15 quantum particles joined as a binary tree of depth three: bounds from springs

15 distinguishable particles of mass 1 move in the two-dimensional continuum at zero total momentum. They are bonded along 1–2, 1–3, 2–4, 2–5, 3–6, 3–7, 4–8, 4–9, 5–10, 5–11, 6–12, 6–13, 7–14, 7–15, and H = Σpᵢ²/2mᵢ + Σ_bonds v(r), with ħ = 1. Bound the ground-state energy E for v = √r and v = r.

Bounds are rounded outwards (lower ones down, upper ones up), and the constants in their formulas in the safe direction. Percentages come from the printed numbers.

If the kinetic energy is at least Σap², with each p conjugate to its bond, then E is at least the sum of the lowest levels e(a) of ap² + v. The naive split divides each particle's 1/2m equally among its bonds. Any springs kr²/2 on the bonds give a split that wastes nothing: if their ground state has ⟨r²⟩ = D on a bond, then a = kD²/2 and p = Σₗ⟨rₗ·r⟩pₗ/⟨r²⟩ (optimized Hall–Post). In the tables D, a and e are rounded down in turn, and sums count each bond of a row. For k = 1 the normal modes' z = ω² solve (z − 1)⁵(z − 3)(z − 5)(z² − 4z + 1)²(z³ − 7z² + 11z − 1) = 0, and are 0.0968, 0.268, 0.268, 1, 1, 1, 1, 1, 2.19, 3, 3.73, 3.73, 4.71, 5, so Σω = ΣD ≈ 17.83.
bonds | naive a | D | a
1–2, 1–3 | 1/4 + 1/6 = 5/12 | 1.216665 | 0.740136
2–4, 2–5, 3–6, 3–7 | 1/6 + 1/6 = 1/3 | 1.197872 | 0.717448
4–8, 4–9, 5–10, 5–11, 6–12, 6–13, 7–14, 7–15 | 1/6 + 1/2 = 2/3 | 1.325583 | 0.878585

For v = √r, scaling gives e(a) ≥ 1.51575 a^(1/5). The best springs obey k ∝ 1/D^(3/4), solved by iteration (0.2 s) and rounded.
bond | naive e | e at k = 1 | tuned k | D | a | e
1–2 (×2) | 1.272 | 1.42721 | 0.99 | 1.22277 | 0.74010 | 1.42720
2–4 (×4) | 1.216 | 1.41835 | 1 | 1.20399 | 0.72479 | 1.42124
4–8 (×8) | 1.397 | 1.47701 | 0.89 | 1.40177 | 0.87440 | 1.47560
Summing over bonds gives E ≥ 18.584 (naive), 20.34390 (k = 1) and 20.34416 (tuned k). Parabolas α + 0.265 kr²/2 that touch v lie above it, so envelope theory gives Σα + Σω ≤ 13.275 + 17.218 × √0.265, and E ≤ 22.139. A Gaussian with variances sD has ⟨H⟩ ≤ 4.3045/s + 16.167 s^(1/4), so E ≤ 20.465 at s = 1.05. Write it as exp(−ρ²/4s). Any function of this hyperradius ρ sees at most −0.61493∇² + 7.0757 √ρ in 28 dimensions, the operator that reproduces those terms, so E ≤ 20.453. On a tree, a product of two-body ground states has no cross terms, so E ≤ 14 e(1) ≤ 21.221, as e(1) ≤ 1.51576.
Thus 20.34416 ≤ E ≤ 20.453. Relative to the best upper bound, the three splits fall short by 9.1%, 0.53% and 0.53%, and the envelope misses by 8.2%. Tuning the springs closes under 1% of the gap left at k = 1.

For v = r, scaling gives e(a) ≥ 1.73721 a^(1/3). The best springs obey k ∝ 1/√D, solved by iteration (0.2 s) and rounded.
bond | naive e | e at k = 1 | tuned k | D | a | e
1–2 (×2) | 1.297 | 1.57140 | 0.99 | 1.222460 | 0.739732 | 1.57112
2–4 (×4) | 1.204 | 1.55518 | 1 | 1.201275 | 0.721530 | 1.55813
4–8 (×8) | 1.517 | 1.66384 | 0.94 | 1.365538 | 0.876406 | 1.66247
Summing over bonds gives E ≥ 19.546 (naive), 22.67424 (k = 1) and 22.67452 (tuned k). Parabolas α + 0.884 kr²/2 that touch v lie above it, so envelope theory gives Σα + Σω ≤ 8.219 + 17.495 × √0.884, and E ≤ 24.669. A Gaussian with variances sD has ⟨H⟩ ≤ 4.3737/s + 19.983 √s, so E ≤ 22.760 at s = 0.577. Functions of its hyperradius see at most −0.62482∇² + 3.8103 ρ in 28 dimensions, so E ≤ 22.750. On a tree, a product of two-body ground states has no cross terms, so E ≤ 14 e(1) ≤ 24.322, as e(1) ≤ 1.73722.
Thus 22.67452 ≤ E ≤ 22.750. Relative to the best upper bound, the three splits fall short by 14%, 0.33% and 0.33%, and the envelope misses by 8.4%. Tuning the springs closes under 1% of the gap left at k = 1.